Proving the ground-state spin of calicene as a site energy varies

The molecule is C₈H₆, with the SMILES C1=CC(=C2C=C2)C=C1. Its eight carbons, numbered in that order, have one π orbital each, and the nine bonds are 1–2–3–4–5–6, 7–8, 1–8, 3–7 and 4–6. The Hamiltonian is H = −Σ tᵢⱼhᵢⱼ + U Σ nᵢ↑nᵢ↓, where hᵢⱼ = Σσ (c†ᵢσ cⱼσ + h.c.) hops along a bond. The hopping tᵢⱼ is 1.1 on 1–2, 3–4, 5–6 and 7–8, and 0.9 on the other bonds, with U = 4.

Let H(λ) be this Hamiltonian with the energy of atoms 5 and 6 lowered by λ. E(S) is the finite model's lowest energy with eight electrons and total spin S. Which spin is lowest at each point of 1.5 ≤ λ ≤ 5?

Lower bounds are rounded down, intervals where the spin is proved are rounded inwards, and those that contain a crossing outwards. Percentages come from the printed intervals.

Values on a grid prove nothing in between, but each E is a minimum of functions linear in λ, and so is concave. It therefore lies above the chord through any two lower bounds, between their points, and below the straight line ⟨H(λ)⟩ of any one trial state, whose slope is that state's occupation of the shifted sites, with a minus sign. The lower bounds below come from verified Cholesky factorizations (the numbers of multiplets are 1764 for S = 0 and 2352 for S = 1; 33 s in all), and the lines from the lowest state at each point, rounded upwards.

λ | E(0) ≥ | line above E(0) | E(1) ≥ | line above E(1) | other spins ≥
1.5 | −7.8557 | −4.92 − 1.957λ | −7.4786 | −4.069 − 2.273λ | −6.5698
2.5 | −9.8261 | −4.8653 − 1.9842λ | −9.8557 | −3.6306 − 2.4899λ | −9.0649
3 | −11.0715 | −2.8331 − 2.7461λ | −11.1296 | −3.3169 − 2.6042λ | −10.4276
3.42 | −12.2399 | −2.618 − 2.8133λ | −12.2415 | −3.0476 − 2.6882λ | −11.6093
3.5 | −12.4654 | −2.5825 − 2.8236λ | −12.4572 | −2.9982 − 2.7025λ | −11.8370
4 | −13.8906 | −2.3966 − 2.8734λ | −13.8719 | −2.3446 − 2.8818λ | −13.2740
4.4 | −15.0456 | −2.285 − 2.9001λ | −15.0298 | −2.2409 − 2.9065λ | −14.4358
4.47 | −15.2487 | −2.2681 − 2.9039λ | −15.2367 | 1.5135 − 3.7472λ | −14.6399
4.5 | −15.3359 | −2.2611 − 2.9054λ | −15.3492 | 1.5324 − 3.7514λ | −14.7275
5 | −17.1153 | 1.9773 − 3.8184λ | −17.2405 | 1.8112 − 3.8103λ | −16.1916

The lines above E(1) from λ = 4.5 and 5 meet at λ ≈ 4.73345, at a height of −16.2247. The nearest rival chord, under E(0), is at −16.1667 there and clears both ends too, so S = 1 on that whole interval. Between λ = 4.47 and 4.5, the chord under E(1) minus the line −2.2681 − 2.9039λ above E(0) goes from 0.011833 to −0.01355, which gives S = 0 from 4.47 up to 4.483. Between λ = 2.5 and 1.5, the chord under E(0) minus the line −3.6306 − 2.4899λ above E(1) goes from 0.02925 to −0.49025, which gives S = 1 from 2.5 down to 2.444. The points were chosen one at a time, each near the middle of a long stretch that was still open. Using every interval's chords and the lines from its two ends, they decide this much:

point added | proved | share of the range left open
1.5 and 5 | S = 0 on (1.5, 1.95); S = 1 on (4.9, 5) | 84%
4 | S = 0 on (1.5, 2.12) and (3.95, 4.03); S = 1 on (4.79, 5) | 74%
3 | S = 0 on (1.5, 2.29) and (3.87, 4.03); S = 1 on (2.88, 3.26) and (4.79, 5) | 56%
4.5 | S = 0 on (1.5, 2.29) and (3.87, 4.22); S = 1 on (2.88, 3.26) and (4.49, 5) | 42%
3.5 | S = 0 on (1.5, 2.29) and (3.46, 4.22); S = 1 on (2.88, 3.4) and (4.49, 5) | 26%
2.5 | S = 0 on (1.5, 2.42) and (3.46, 4.22); S = 1 on (2.45, 3.4) and (4.49, 5) | 10%
4.4 | S = 0 on (1.5, 2.423) and (3.454, 4.453); S = 1 on (2.444, 3.4) and (4.485, 5) | 3.1%
3.42 | S = 0 on (1.5, 2.423) and (3.438, 4.453); S = 1 on (2.444, 3.43) and (4.485, 5) | 1.7%
4.47 | S = 0 on (1.5, 2.423) and (3.438, 4.483); S = 1 on (2.444, 3.43) and (4.485, 5) | 0.89%

The singlet and the triplet cross somewhere in 2.423 ≤ λ ≤ 2.444. At λ = 2.5 their lines' slopes are −1.9842 and −2.4899, so raising λ favours the triplet. The triplet and the singlet cross somewhere in 3.430 ≤ λ ≤ 3.438. At λ = 3.42 their lines' slopes are −2.6882 and −2.8133, so raising λ favours the singlet. The singlet and the triplet cross somewhere in 4.483 ≤ λ ≤ 4.485. At λ = 4.47 their lines' slopes are −2.9039 and −3.7472, so raising λ favours the triplet.